The one-dimensional exponential model of H₄⁺

Three electrons on a continuous line repel by w(r) = exp(−r/2), in atomic units. Fixed nuclei of charges 1, 1, 1 and 1 at x = −4.5, −1.5, 1.5 and 4.5 attract each with v(x) = −exp(−|x + 4.5|/2) − exp(−|x + 1.5|/2) − exp(−|x − 1.5|/2) − exp(−|x − 4.5|/2). E is the lowest quartet. Nuclear repulsion is not included.

Bounds, including those on v, orbital energies and Onsager's cost, are rounded outwards (lower ones down, upper ones up). Gaps come from the printed numbers.

Cutting the line at ±13 with Neumann conditions can only lower E, and v ≥ −0.019 outside. With one, two or three electrons out there, their repulsion dropped and the rest bounded as below, the energy is at least −2.127 − 0.019 = −2.146, −1.210 − 2 × 0.019 = −1.248 or −3 × 0.019 = −0.057. So a lower bound for |x| < 13 holds on the whole line, up to −2.146.

At the nuclei, v(1.5) = −exp(−3) − exp(−1.5) − 1 − exp(−1.5) = −1.496 and v(4.5) = −exp(−4.5) − exp(−3) − exp(−1.5) − 1 = −1.284. Inside the cuts, orbitals 1 to 7 have energies of at least −1.210, −1.063, −0.882, −0.743, −0.451, −0.265, −0.131. Dropping w gives E ≥ −1.210 − 1.063 − 0.882 = −3.155.

Onsager: w is positive definite, so the three electrons with countercharges 0.6, 0.6, 0.6 and 0.6 at −4.5, −1.5, 1.5 and 4.5 have energy ≥ 0, self-terms included. In place of their repulsion, v becomes −0.4 exp(−|x + 4.5|/2) − 0.4 exp(−|x + 1.5|/2) − 0.4 exp(−|x − 1.5|/2) − 0.4 exp(−|x − 4.5|/2), at a cost of ½(3 + 0.6² + 0.6² + 0.6² + 0.6²)w(0) + 1.08w(3) + 0.72w(6) + 0.36w(9) ≤ 2.501. The new levels inside the cuts give E ≥ −0.465 − 0.363 − 0.244 − 2.501 = −3.573, worse than dropping w.

A preliminary trial state gives E ≤ −2.71. Bazley's inequality w ≥ P[P(w + c)⁻¹P]⁻¹P − c holds for any projection P and shift c > 0. If P keeps the orbital products with energy under the cutoff −2.71 + 3c, all others stay at or above −2.71, and a finite matrix gives the bound. Projected singly, the pairs in the orbitals (1,2,3), even or odd under exchange, would trade means for harmonic means:
pair | number | ⟨w⟩ | 1/⟨1/(w + 0.05)⟩ − 0.05
(1,2) odd | 1 | 0.338 − 0.154 ≈ 0.184 | 0.121
(1,3) odd | 1 | 0.249 − 0.066 ≈ 0.183 | 0.120
(2,3) odd | 1 | 0.269 − 0.111 ≈ 0.158 | 0.065
First order is about −3.155 + 0.184 + 0.183 + 0.158 ≈ −2.630. The cutoff −2.56 keeps five quartets and gives −2.756. The best trial state's main configurations in the first eight orbitals have these uncertified weights.
orbitals | energy | in that matrix's lowest state | in the best trial state
(1,2,3) | −1.210 − 1.063 − 0.882 = −3.155 | 0.8473 | 0.8137
(1,3,4) | −1.210 − 0.882 − 0.743 = −2.835 | 0.1259 | 0.1468
(1,2,5) | −1.210 − 1.063 − 0.451 = −2.724 | 0.0268 | 0.0308
(3,4,5) | −0.882 − 0.743 − 0.451 = −2.076 | left out | 0.0036
(1,3,6) | −1.210 − 0.882 − 0.265 = −2.357 | left out | 0.0014
(2,4,6) | −1.063 − 0.743 − 0.265 = −2.071 | left out | 0.0012
(1,2,7) | −1.210 − 1.063 − 0.131 = −2.404 | left out | 0.0004
all others | – | under 0.0005 | 0.0021

Rayleigh–Ritz with walls at ±13 gives upper bounds, and gaps are relative to w's effect, 0.438.
c | cutoff | Neumann states | lower | upper | gap | time
0.05 | −2.56 | 5 | −2.756 | −2.707 | 11% | 40 ms
0.15 | −2.26 | 13 | −2.724 | −2.709 | 3.4% | 40 ms
0.3 | −1.81 | 38 | −2.7187 | −2.7160 | 0.62% | 50 ms
0.5 | −1.21 | 99 | −2.71746 | −2.71673 | 0.17% | 60 ms
1 | 0.29 | 423 | −2.71706 | −2.71693 | 0.030% | 0.15 s
2 | 3.29 | 1569 | −2.716987 | −2.716968 | 0.0043% | 1.8 s
At the fixed cutoff 0.29, c = 0.05 gives −2.717358, c = 0.5 gives −2.717124, c = 1 gives −2.717059 and c = 1.1 gives only the omitted states' 0.29 − 3 × 1.1 = −3.01. Altogether −2.716987 ≤ E ≤ −2.716968.

Moving the four nuclei gives:
spacings | nuclear repulsion | that plus E
2, 2, 2 | 3w(2) + 2w(4) + w(6) = 1.4241 | [−1.83622, −1.83579]
2.5, 2.5, 2.5 | 3w(2.5) + 2w(5) + w(7.5) = 1.0472 | [−1.92061, −1.92038]
3, 3, 3 | 3w(3) + 2w(6) + w(9) = 0.7800736 | [−1.936914, −1.936894]
3.5, 3.5, 3.5 | 3w(3.5) + 2w(7) + w(10.5) = 0.5870 | [−1.92093, −1.92086]
4.5, 4.5, 4.5 | 3w(4.5) + 2w(9) + w(13.5) = 0.3396 | [−1.85909, −1.85904]
So along this path the total has a local minimum between (2.5, 2.5, 2.5) and (3.5, 3.5, 3.5).